O(3) quantum rotors on the face-centred cubic lattice

Each site of the infinite face-centred cubic lattice has a unit vector n with 3 components, whose squared angular momentum L² has levels l(l + 1). A site has 12 neighbours.
H = ½ Σ L_i² − (1/8) Σ_⟨ij⟩ n_i·n_j.
Bound the ground-state energy per site, e.

Bounds are rounded outwards (lower ones down, upper ones up). Gaps come from the printed bounds.

Write the coupling as −¾n·γn, where the matrix γ has 1/12 on bonds. Then −1 ≤ γ ≤ 1, and dropping L² gives e ≥ −3/4. Next give each bond the share |γ_ij| of its ends' kinetic energy. Its ground state is rotation invariant, and there it is |γ_ij| times the pendulum L² − (3/2) cos θ, with cos θ = n_i·n_j, which is tridiagonal on the zonal harmonics C_l, since cos θ C_l = ((l + 1)C_(l+1) + l C_(l−1))/(2l + 1). Its off-diagonal entries are negative, so putting any positive numbers in place of the C_l bounds it by the least ratio of a row's value to its C_l. Successive ratios C_l/C_(l−1) = 0.224, 0.0955, 0.0561, 1, 1, … give at least −0.3364. The shares add up to ½ per site, so e ≥ −0.169.

Completing a square gives L_i² ≥ div F_i − F_i² for any tangent field F_i. For a matrix B = b(γ), let F_i be the part of (Bn)_i tangent to the sphere, and s = n_i·(Bn)_i. Then L_i² ≥ 2(B_ii − s) + s² − (Bn)_i², and s² − 2s ≥ −1. What is left of H is a quadratic form in unit vectors, which its extreme eigenvalue bounds, so
e ≥ tr b − 1/2 − ½ max(b² + (3/2)γ),
with the trace taken per site and the maximum over −1 ≤ γ ≤ 1. Closed walks give tr γ² = 12/12² = 1/12, tr γ³ = 48/12³ = 1/36, tr γ⁴ = 540/12⁴, tr γ⁵ = 4320/12⁵ and tr γ⁶ = 42240/12⁶, while tr γ = 0.
b = 1.273 − 0.589γ has tr b = 1.273 and b² + (3/2)γ = 1.620529 + 0.000406γ + 0.346921γ² ≤ 1.9679, so e ≥ −0.211.
b = 1.252 − 0.634γ − 0.351γ² has tr b = 1.22275 and b² + (3/2)γ = 1.567504 − 0.087536γ − 0.476948γ² + 0.445068γ³ + 0.123201γ⁴ ≤ 1.5713, so e ≥ −0.063.
b = 1.243 − 0.611γ − 0.264γ² − 0.155γ³ has tr b ≈ 1.21669 and b² + (3/2)γ = 1.545049 − 0.018946γ − 0.282983γ² − 0.062722γ³ + 0.259106γ⁴ + 0.08184γ⁵ + 0.024025γ⁶ ≤ 1.5454, so e ≥ −0.057.
The spherical model's b = √(1.5 − (3/2)γ) has tr b ≥ 1.2067 by Gauss quadrature, so e ≥ −0.044, which is the spin-wave energy less 1/2.

From above, independent rotors with |ψ|² = exp(κ cos θ) have ⟨cos θ⟩ = m(κ) = coth κ − 1/κ and energy ¼κm − ¾m². No κ that was tried goes below 0. Let h = (3/2)γn. The Jastrow state |ψ|² = exp(½β Σ n·h) has, by parts, the energy (¼β − ½)⟨n·h⟩. Take β = 0.89. Given the neighbours, n·h has the mean |h|m(β|h|). As m(x)/x falls, |h| ≤ 3/2, and ⟨h²⟩ ≥ 3/16 by Griffiths' inequality, ⟨n·h⟩ ≥ (1/8)m(1.335) ≥ 0.04996, and e ≤ −0.013. Let |ψ|² be the distribution of the directions of Gaussian vectors, each component with covariance R = (3/2 + 0.38 − (3/2)γ)^(−1/2). Their correlation ρ ≥ 0.0474 across bonds gives ⟨n_i·n_j⟩ = (8/(3π))ρ ₂F₁(½, ½; 5/2; ρ²) ≥ 0.0402. The kinetic energy is ⅛ of the Fisher information under rotations, which forgetting the lengths can't raise. So it is at most ¾(R_ii (R⁻¹)_ii − 1) ≤ 0.0168, and e ≤ 0.0168 − 3/4 × 0.0402 ≤ −0.013.

The table collects the lower bounds, by the degree of b. Gaps to −0.013 are relative to the best trial state's |e|, 0.013.
method | e ≥ | gap | seconds
single bonds | −0.169 | 1200% | –
degree 1 | −0.211 | 1523% | 0.005
degree 2 | −0.063 | 385% | 0.007
degree 3 | −0.057 | 338% | 0.008
degree 5 | −0.047 | 262% | 0.01
degree 8 | −0.044 | 238% | 0.05
square root | −0.044 | 238% | 0.08
So −0.044 ≤ e ≤ −0.013. Second-order perturbation theory gives −(6 × 1/64)/6 ≈ −0.016, which isn't excluded. Spin waves give −3/4 + 1.207 ≈ 0.46, above a trial state.

With the coupling scaled, and the better lower bound's gap relative to the size of the upper bound:
factor | e ≥ (bonds) | e ≥ (square root) | e ≤ | state | gap
1/8 | −0.002925 | −0.000381 | −0.000243 | Jastrow | 57%
1/4 | −0.01163 | −0.00157 | −0.00096 | Jastrow | 64%
1/2 | −0.0455 | −0.0069 | −0.0037 | Jastrow | 86%
2 | −0.548 | −0.294 | −0.181 | product | 62%
4 | −1.532 | −1.087 | −0.943 | product | 15%
16 | −8.802 | −7.673 | −7.483 | product | 2.5%